He⁺ in a cavity of radius 3 and in an electric field of 0.4, m = 1: a lower bound from the local energy, built term by term

An electron moves at distance r from a nucleus of charge 2 fixed at the origin. An electric field of 0.4 is parallel to z. A hard wall confines it to r ≤ 3. E is the lowest level with angular momentum 1 about the z axis. In atomic units
  H = −∇²/2 + V, with V = 2z/5 − 2/r.
A large variational calculation gives E ≈ −0.31099 (computed). The task is to prove a lower bound without a basis set.

The configurations are |z| ≤ r with r ≤ 3. The lowest state is unique and has no nodes beyond those that its symmetry forces, so it is χ times a function of r and z, where χ = x + iy. As ∇²χ = 0, ∇²(χf) = χΔf, where Δf = ∇²f + 2∇χ·∇f/χ. Then
  |∇r|² = 1, |∇z|² = 1, ∇r·∇z = z/r, Δr = 4/r, Δz = 0.

The local energy of φ = χ exp(−S) is
  W = Hφ/φ = V + ΔS/2 − |∇S|²/2.
For any state ψ of this form, integration by parts gives ⟨ψ|H − W|ψ⟩ = ∫|∇ψ − ψ∇φ/φ|²/2 ≥ 0, so E ≥ inf W (Barta's inequality). Here S must be finite inside the region. It may have cusps, but no kink across a surface, which would add a delta function to W. W is concave in the coefficients of S, so optimizing them is a convex problem with one constraint for each configuration, and only a few constraints are active. Adding a multiple of f to S changes W at the rate Δf/2 − ∇S·∇f. It can raise the best bound by at most its coefficient times the sum of these rates, weighted by the active constraints' Lagrange multipliers. Limits are for ε → 0⁺. Where W diverges, the constraint is that its leading coefficient is not negative, and the rates are those of that coefficient. The rates use the printed coefficients. Multipliers and optimized values are only computed. The multipliers add up to 1, apart from those where W diverges, and negligible ones are left out. “Proved” means that W ≥ the bound, with its denominators cleared, was verified rigorously for all configurations by Bernstein subdivision. Proved bounds are rounded down, and the gaps and their percentages come from the bounds and E as printed.

Start with S = αr + βz + γ ln(3 − r), for which
  W = 2(α − 1)/r − β²/2 + 2z/5 − 2γ/(r(3 − r)) − γ/(2(3 − r)²) − (α − γ/(3 − r))²/2 − βz(α − γ/(3 − r))/r.
With γ = −0.84, β = 0.44 and α = 0.793, E ≥ −0.467 is proved, which leaves a gap of 0.16 to the computed E.
At the optimum, the active constraints are:
  (1) r = 2.04, z = −2.04 (along −z): multiplier 0.63
  (2) r = 0.69, z = 0.69 (along +z): multiplier 0.3
  (3) r = 2.7, z = 2.7 (along +z): multiplier 0.07
Constraint (1) lies on z = −r, where
  W = 2(α − 1)/r − 2r/5 − 2γ/(r(3 − r)) − γ/(2(3 − r)²) − (α − β − γ/(3 − r))²/2.

Each new term comes from a scan of simple ones, with constants sized from the variational wave function. Every candidate in turn is added, with all the coefficients roughly optimized, and one is picked by how much of the gap it closes, with a penalty for a long Δf. The other candidates shown are sampled afterwards, favouring those that gain, but leaving out any that beat it or nearly tie. Pairs of the candidates shown are tried too, though some may be skipped. A pair is kept only if it looks clearly better than those tried that include the term picked and have no tiny coefficient. The search also tries dropping a term that it added earlier, or changing any constant in it. These tries are reported only when they are adopted.

Round 1. About 50 candidates are tried for a term δf, including these:
  f = ln(0.5 + r² − z²), Δf = 8/(0.5 + r² − z²) − 4r²/(0.5 + r² − z²)² + 4z²/(0.5 + r² − z²)².
  f = ln(3 + r + z), Δf = 4/(r(3 + r + z)) − 2/(3 + r + z)² − 2z/(r(3 + r + z)²).
  f = ln(2 + z²), Δf = 2/(2 + z²) − 4z²/(2 + z²)².
  f = r³, Δf = 18r.
  f = z²/r, Δf = 2/r − 6z²/r³.
  f = z²/(10 + r²), Δf = 2/(10 + r²) − 18z²/(10 + r²)² + 8r²z²/(10 + r²)³.
With all the coefficients optimized again:
  f | rates at (1), (2), (3) | weighted sum | best δ | bound
  ln(0.5 + r² − z²) | 8, 8, 8 | 8 | 0.034 | −0.407
  ln(3 + r + z) | 0.33, −0.17, −0.90 | 0.094 | 0.36 | −0.444
  ln(2 + z²) | −0.87, −0.64, −2.4 | −0.91 | −0.11 | −0.401
  r³ | 3.0, 3.9, −64 | −1.4 | −0.0060 | −0.458
  z²/r | −2.2, −4.5, −4.8 | −3.1 | −0.040 | −0.394
  z²/(10 + r²) | −0.34, −0.14, −0.85 | −0.32 | −0.45 | −0.406
Keep z²/r, so that S = αr + βz + γ ln(3 − r) + δz²/r.
With δ = −0.04, γ = −0.9, β = 0.43 and α = 0.73, E ≥ −0.396 is proved, which leaves a gap of 0.085.
At the optimum, the active constraints are:
  (1) r = 1.95, z = −0.98 (at 120° to +z): multiplier 0.83
  (2) r = 0.49, z = 0.21 (at 65° to +z): multiplier 0.14
  (3) r = 2.77, z = 2.77 (along +z): multiplier 0.03
Constraint (3) lies on z = r, where
  W = 2(α − δ − 1)/r + 2r/5 − 2γ/(r(3 − r)) − γ/(2(3 − r)²) − (α + β + δ − γ/(3 − r))²/2.

Round 2. About 50 candidates are tried for a term ηf, including these:
  f = z/(0.5 + r), Δf = 2z/(0.5 + r)³ − 6z/(r(0.5 + r)²).
  f = rz, Δf = 6z/r.
  f = ln(1 + z²), Δf = 2/(1 + z²) − 4z²/(1 + z²)².
  f = ln(0.5 + r), Δf = 4/(r(0.5 + r)) − 1/(0.5 + r)².
  f = z³/r², Δf = 6z/r² − 14z³/r⁴.
  f = r² − z², Δf = 8.
  f = r³z, Δf = 24rz.
With all the coefficients optimized again:
  f | rates at (1), (2), (3) | weighted sum | best η | bound
  z/(0.5 + r) | 0.098, −1.7, −0.44 | −0.17 | −0.042 | −0.389
  rz | 0.47, 0.60, −25 | −0.28 | −0.0072 | −0.393
  ln(1 + z²) | −0.32, 0.53, −3.3 | −0.29 | −0.031 | −0.386
  ln(0.5 + r) | −0.22, 2.3, −1.4 | 0.097 | 0.078 | −0.390
  z³/r² | −0.41, 1.2, −6.5 | −0.37 | −0.019 | −0.389
  r² − z² | −0.656, 3.12, 4 | 0.012 | no gain (meaning under about 1% of what is left to gain)
  r³z | −5.3, 0.94, −340 | −14 | −0.0021 | −0.376
Keep r³z, so that S = αr + βz + γ ln(3 − r) + δz²/r + ηr³z.
With η = −0.002, δ = −0.03, γ = −0.97, β = 0.425 and α = 0.703, E ≥ −0.378 is proved, which leaves a gap of 0.067.
At the optimum, the active constraints are:
  (1) r = 2.18, z = −0.96 (at 116° to +z): multiplier 0.726
  (2) r = 0.55, z = 0.29 (at 58° to +z): multiplier 0.27
  (3) r = 2.86, z = 2.86 (along +z): multiplier 0.004

Round 3. About 50 candidates are tried for a term ζf, including these:
  f = z/(5 + r)², Δf = 6z/(5 + r)⁴ − 12z/(r(5 + r)³).
  f = z²/(3 + r²), Δf = 2/(3 + r²) − 18z²/(3 + r²)² + 8r²z²/(3 + r²)³.
  f = r², Δf = 10.
  f = rz.
With all the coefficients optimized again:
  f | rates at (1), (2), (3) | weighted sum | best ζ | bound
  z/(5 + r)² | 0.0051, −0.045, −0.045 | −0.0086 | −8.2 | −0.318
  z²/(3 + r²) | 0.042, 0.076, −1.4 | 0.045 | 0.15 | −0.371
  r² | −2.5, 3.6, −40 | −1.0 | −0.019 | −0.366
  rz | 1.2, 0.66, −42 | 0.88 | 0.072 | −0.320
Keep z/(5 + r)², so that S = αr + βz + γ ln(3 − r) + δz²/r + ηr³z + ζz/(5 + r)².
With ζ = −8.2, η = −0.0056, δ = −0.0045, γ = −0.999, β = 0.636 and α = 0.6693, E ≥ −0.3179 is proved, which leaves a gap of 0.0069.
At the optimum, the active constraints are:
  (1) r = 2, z = −0.53 (at 105° to +z): multiplier 0.77
  (2) r = 1.2, z = −1.2 (along −z): multiplier 0.12
  (3) r = 1.3, z = 1.3 (along +z): multiplier 0.09
  (4) r = 2.75, z = −1.22 (at 116° to +z): multiplier 0.02
  (5) r = ε, z = 0 (at the origin, at 90° to +z): εW → 2α − 2γ/3 + δ − 2, multiplier 0.22

Round 4. About 45 candidates are tried for a term κf, including these:
  f = z³/(5 + r)², Δf = 6z/(5 + r)² − 20z³/(r(5 + r)³) + 6z³/(5 + r)⁴.
  f = z³/(2 + r)², Δf = 6z/(2 + r)² − 20z³/(r(2 + r)³) + 6z³/(2 + r)⁴.
  f = z²/(0.5 + r)², Δf = 2/(0.5 + r)² − 16z²/(r(0.5 + r)³) + 6z²/(0.5 + r)⁴.
  f = 1/(5 + r − z), Δf = −20/(r(5 + r − z)³).
  f = 1/(0.5 + r − z), Δf = −16/(r(1 + 2r − 2z)³).
With all the coefficients optimized again:
  f | rates at (1), (2), (3), (4), (5) | weighted sum | best κ | bound
  z³/(5 + r)² | −0.032, 0.037, −0.15, 0.045, 0 | −0.033 | −0.036 | −0.3171
  z³/(2 + r)² | −0.096, 0.28, −0.65, 0.076, 0 | −0.097 | −0.010 | −0.3171
  z²/(0.5 + r)² | 0.16, −1.3, −1.4, 0.0077, 0 | −0.16 | −0.0090 | −0.3166
  1/(5 + r − z) | 0.016, 0.0069, −0.062, 0.074, −0.08 | −0.0086 | −0.25 | −0.3168
  1/(0.5 + r − z) | 0.15, 0.14, −6.2, 0.31, −8 | −2.2 | −0.0035 | −0.3159
Keep 1/(0.5 + r − z), so that S = αr + βz + γ ln(3 − r) + δz²/r + ηr³z + ζz/(5 + r)² + κ/(0.5 + r − z).
With κ = −0.003, ζ = −7.6, η = −0.0056, δ = −0.004, γ = −0.999, β = 0.6214 and α = 0.6627, E ≥ −0.316 is proved, which leaves a gap of 0.0050.

So far, S = 0.6627r + 0.6214z − 0.999 ln(3 − r) − 0.004z²/r − 0.0056r³z − 7.6z/(5 + r)² − 0.003/(0.5 + r − z)
gives E ≥ −0.316. The gap is 3.2% of the first one. Optimized, all the terms give −0.3159, and leaving out one that was added earlier would give:
  without z²/r: −0.3191
  without r³z: −0.385
  without z/(5 + r)²: −0.357

The search went further. Those steps are left out, as each gained little or was not proved, but they did lead to a better bound. The best one proved is E ≥ −0.3153, which leaves a gap of 0.0043, and comes from
  S = 0.66r + 0.6184z − 0.999 ln(3 − r) − 0.0034z²/r − 0.00535r³z − 7.4z/(5 + r)² − 0.008/(0.5 + r − z) + 0.0005r³.